The critical coupling of a well with an algebraic tail in three dimensions

(a) A particle in three dimensions has H = p² − λv, with ħ = 1, v = y²(1 + y) and y = 1/(1 + r²). Enclose the coupling λ₁ above which it has a negative level with angular momentum ℓ = 2.
(b) As in (a), with v = y²(1 + 3y).

Bounds are rounded outwards (lower ones down, upper ones up). Gaps and percentages come from the rounded numbers as printed.

(a) Writing ψ = r²Yf(r), with Y a spherical harmonic, makes f a radial function in 7 dimensions, with ∇²f = f″ + 6f′/r and weight r⁶. Below, f, g, h and both sides of the rule for −∇² carry an unwritten factor y^(5/2), which gives the zero-energy decay. Let G invert f ↦ −∇²f; here −∇² takes yⁿ to (4n + 10)[(n + 7/2)yⁿ⁺² − nyⁿ⁺¹]. Then 1/λ₁ is the top eigenvalue of the positive Birman–Schwinger operator K = Gv. The trace of K is ∫rv dr/5 = 3/20, so λ₁ ≥ 20/3 > 6.66.

For f > 0 and g = Kf, −∇²g = vf, so Barta's inequality and the Rayleigh quotient of g give inf f/g ≤ λ₁ ≤ ∫vfg/∫vg². Integrals use ∫yⁿ⁺¹/∫yⁿ = (2n + 3)/(2(n + 5)) with that factor squared and the weight, in units of ∫y².

With f = 1, vf = y² + y³ and g = (1/315)h, where h = 11 + 5y.
  (11 + 5y)(f/g − 59/3) = 296/3 − 295y/3 ≥ 0
  ∫vfh = 11 + 8 + 45/32 = 653/32
  ∫vh² = 121 + 231/2 + 1215/32 + 275/64 = 17841/64
So λ₁ ≥ 59/3 > 19.66 and λ₁ ≤ 315·(653/32)/(17841/64) = 137130/5947 < 23.06.

So 19.66 ≤ λ₁ ≤ 23.06, a gap of 15% of λ₁ itself. Numerically (uncertified) λ₁ ≈ 22.945. On the same scale the lower bounds 6.66 and 19.66 miss it by 71% and 14%, and the upper by 0.50%.

(b) The trace of K is ∫rv dr/5 = 1/4, so λ₁ ≥ 4.

With f = 1, vf = y² + 3y³ and g = (1/21)h, where h = 1 + y.
  (1 + y)(f/g − 21/2) = 21/2 − 21y/2 = (21/2)(1 − y) ≥ 0
  ∫vfh = 1 + 2 + 27/32 = 123/32
  ∫vh² = 1 + 5/2 + 63/32 + 33/64 = 383/64
So λ₁ ≥ 21/2 = 10.5 and λ₁ ≤ 21·(123/32)/(383/64) = 5166/383 < 13.49.

So 10.50 ≤ λ₁ ≤ 13.49, a gap of 22% of λ₁ itself. Numerically (uncertified) λ₁ ≈ 13.305. On the same scale the lower bounds 4.00 and 10.50 miss it by 70% and 21%, and the upper by 1.4%.